Sums of squares for the gap of a qutrit chain with a matrix-product ground state

On an infinite chain with the states |0⟩, |1⟩, |2⟩, Ω has amplitudes ⋯A(s₁)A(s₂)⋯, where
A(0) = [[0,0,0], [2,0,0], [0,−1,0]]
A(1) = [[0,1,0], [−2,0,−2], [0,−1,0]]
A(2) = [[0,0,0], [0,1,0], [−1,0,0]]
In H = Σhᵢ, each h projects 3 adjacent sites on the kernel of their density matrix in Ω. Bound the bulk gap Δ.

All bounds are rounded outwards (lower ones down, upper ones up). The percentage width comes from the printed bounds, as does the percentage after “at least”, which is rounded down.

The entries of A(s₁)A(s₂)A(s₃) give the 3-site states that occur in Ω:
(1,1): 2|112⟩ + 2|120⟩ − 2|121⟩
(1,2): 2|101⟩ + 2|110⟩ + |122⟩
(1,3): −2|121⟩
(2,1): 4|010⟩ − 4|011⟩ + 4|100⟩ − 4|101⟩ + 2|212⟩ + 2|220⟩ − 2|221⟩
(2,2): 2|012⟩ + 2|102⟩ + 2|121⟩ + 2|201⟩ + 2|210⟩ + |222⟩
(2,3): −4|011⟩ − 4|101⟩ − 2|221⟩
(3,1): −2|012⟩ − 2|020⟩ + 2|021⟩ − 2|112⟩ − 2|120⟩ + 2|121⟩ − 2|210⟩ + 2|211⟩
(3,2): −2|001⟩ − 2|010⟩ − |022⟩ − 2|101⟩ − 2|110⟩ − |122⟩ − |212⟩
(3,3): 2|021⟩ + 2|121⟩ + 2|211⟩
They span 9 of 27 dimensions. Products of length 2 span all 3×3 matrices and 3 sites have exactly 9 zero-energy states. So on any longer stretch those differ only by their end indices, and Ω is the infinite chain's only one. The range of h, split into the parts P that it does not mix, is the orthogonal complement, spanned by these orthogonal vectors (squared norms in brackets):
P₁: φ₁ = |000⟩ (1); φ₂ = |002⟩ (1); φ₃ = |111⟩ (1); φ₄ = |200⟩ (1); φ₅ = |202⟩ (1)
P₂: φ₆ = |001⟩ − |010⟩ + |100⟩ (3); φ₇ = |022⟩ − |212⟩ + |220⟩ (3); φ₈ = |001⟩ + |010⟩ − 2|022⟩ − 2|212⟩ (10); φ₉ = |001⟩ − |010⟩ − 2|022⟩ − 2|100⟩ + 2|212⟩ + 4|220⟩ (30)
P₃: φ₁₀ = |011⟩ − |101⟩ + |110⟩ (3); φ₁₁ = |011⟩ − |110⟩ + 2|122⟩ − 2|221⟩ (10); φ₁₂ = |011⟩ + 2|101⟩ + |110⟩ − 6|122⟩ − 6|221⟩ (78)
P₄: φ₁₃ = |012⟩ − |210⟩ (2); φ₁₄ = |102⟩ − |201⟩ (2); φ₁₅ = |012⟩ − 2|020⟩ − |102⟩ − |201⟩ + |210⟩ (8); φ₁₆ = |012⟩ − 2|020⟩ + 3|102⟩ + 3|201⟩ + |210⟩ − 16|222⟩ (280)
P₅: φ₁₇ = |021⟩ − |211⟩ (2)
P₆: φ₁₈ = |112⟩ − |120⟩ (2)

The transfer map E(X) = ΣA(s)XA(s)ᵀ is [[0,0,1,0,0], [0,0,−1,0,0], [8,4,1,4,4], [0,0,−1,0,0], [1,0,2,0,0]] on X₁₁,X₁₃,X₂₂,X₃₁,X₃₃ and [[0,−2,−2,0], [−2,0,0,−2], [0,−1,0,2], [−1,0,2,0]] on X₁₂,X₂₁,X₂₃,X₃₂. From (x + 2)x²(x² − 2)(x² − 6)(x² − 3x − 2) = 0 its top eigenvalue is λ = (3 + √17)/2, with left eigenvector L = [[1,0,0.4384], [0,0.3904,0], [0.4384,0,0.4384]] and right R = [[1,0,−1], [0,3.562,0], [−1,0,2.281]]. The next in modulus is 2.45, so the correlation length is 2.67.

Upper bound. Superpose, with phases zˣ = e^(ikx), the states in which site x has B in place of A, where B(0) = 3e₂₂, B(1) = 4e₂₂, B(2) = 2e₂₁ − e₃₂ in matrix units eᵢⱼ. A term of H feels only the copies with B under it, and each φ contributes (from unrounded λ, L and R, here and below):
φ | N = ⟨φ|BAA + zABA + z²AAB⟩ | tr(N†LNR)/‖φ‖²
φ₁ | −6ze₃₁ | 15.784
φ₂ | −3ze₃₂ | 14.054
φ₃ | −8ze₁₁ − 8ze₁₃ + 8ze₃₁ + 8ze₃₃ | 46.030
φ₄ | 6ze₂₁ | 14.054
φ₅ | 3ze₂₂ | 12.513
φ₆ | 6ze₁₁ + 8ze₃₁ + 6ze₃₃ | 22.831
φ₇ | (1−4z+z²)e₂₂ | 8.3423 − 7.4154 cos k + 0.92693 cos 2k
φ₈ | (2−8z+2z²)e₂₂ + (4−2z+8z²)e₃₁ + 6ze₃₃ | 18.346 − 17.317 cos k + 3.9184 cos 2k
φ₉ | −12ze₁₁ + (−2+8z−2z²)e₂₂ + (−12+26z)e₃₁ + 6ze₃₃ | 9.7461 − 5.7722 cos k + 0.37077 cos 2k
φ₁₀ | 14ze₁₁ + 6ze₁₃ − 6ze₃₁ + 2ze₃₃ | 32.590
φ₁₁ | (−8z+4z²)e₁₁ + (−4+16z−4z²)e₃₁ + (−4+8z)e₃₃ | 8.9848 − 7.1879 cos k
φ₁₂ | (−4z−12z²)e₁₁ − 12ze₁₃ − 24ze₂₂ + (−12+12z+12z²)e₃₁ + (−12+20z)e₃₃ | 14.590 − 2.7646 cos k
φ₁₃ | (2−8z+4z²)e₂₁ + (2−4z+z²)e₃₂ | 32.793 − 37.477 cos k + 6.2462 cos 2k
φ₁₄ | 3ze₁₂ + (6z+4z²)e₂₁ + 6ze₂₃ + (2−3z)e₃₂ | 24.246
φ₁₅ | −3ze₁₂ + (−2+14z)e₂₁ + 6ze₂₃ + (−z+z²)e₃₂ | 11.137 − 3.1231 cos k
φ₁₆ | 9ze₁₂ + (−2−10z−16z²)e₂₁ − 18ze₂₃ + (8−13z+z²)e₃₂ | 2.0606 − 0.80308 cos k + 0.17846 cos 2k
φ₁₇ | (−2+8z)e₂₁ + (−2+8z)e₂₃ − 2ze₃₂ | 20.123 − 8.0000 cos k
φ₁₈ | (4z−z²)e₁₂ − 4ze₂₁ + (−4z+z²)e₃₂ | 20.123 − 8.0000 cos k
The sum 328.35 − 97.860 cos k + 11.641 cos 2k, over λ³tr(LR) = 113.55, is the energy per site: 2.132 at k = 0. Copies 0,1,2,3 sites apart overlap by 4.23, 0.698, 1.45, 0.612, and the Fourier sum of all overlaps is the squared norm per site, 13.16. So Δ ≤ 0.163. The single mode Σₓe^(ikx)(Oₓ − ⟨O⟩)Ω with O = |0⟩⟨2| and k = 0 gives 0.525. Optimizing B on 1, 2, 3, 4 sites (18, 54, 162, 486 parameters, 2 s) gives Δ ≤ 0.161, 0.159, 0.154, 0.154 at k = 0.

Lower bounds. Let εₘ be the least nonzero level of m consecutive terms with open ends. Terms more than 2 apart commute, so their products are ≥ 0, and ‖h‖ ≤ 1. Squaring the block and adding its translates, as Knabe did, then gives Δ ≥ (mεₘ − 2²)/(m − 2), which no length below makes positive. More flexibly, a semidefinite program makes Σᵢⱼhᵢhⱼ/(m − |i − j|) − γΣhᵢ/m + Y⊗1 − 1⊗Y ≥ 0 on the block, where Y acts on the excited states of m − 1 terms, within each class of strings that they connect. Over all translates Y cancels and only distant products are missing, so H² ≥ γH and Δ ≥ γ.
m | largest matrix | εₘ ≥ | unknowns in Y | γ | seconds
3 | 51 | 0.3482 | 444 | fails (≈ −0.028) | 0.3
4 | 141 | 0.2659 | 4188 | 0.124 | 17
5 | 393 | 0.2601 | – | not run | 0.4

What mattered at m = 4. Each version of that inequality is limited by a worst block state (uncertified), whose products at distance 0, 1, … add up to about the best γ, in units of its energy.
version | % of its energy in the leading parts of h | products by distance | γ
Y = 0 | P₄: 29, P₁: 26, P₃: 19, P₂: 12, the rest: 14 | 1.000, −0.568, −0.603, 0.012 | none
no products beyond distance 2 | P₁: 44, P₃: 22, P₂: 14, P₄: 12, the rest: 8 | 1.0000, −0.3471, −0.5969 | 0.0560
full | P₁: 45, P₃: 20, P₄: 14, P₂: 12, the rest: 9 | 1.000, −0.351, −0.544, 0.020 | 0.124
The best trial state puts 44, 13, 19, 14, 5, 5% of its energy in P₁, P₂, P₃, P₄, P₅, P₆.

So 0.124 ≤ Δ ≤ 0.154, a width of 19% of the upper bound. The level ε₅ exceeds Δ by at least 68%. A ring of 9 sites has gap 0.155 (uncertified), but these bounds are for the infinite chain.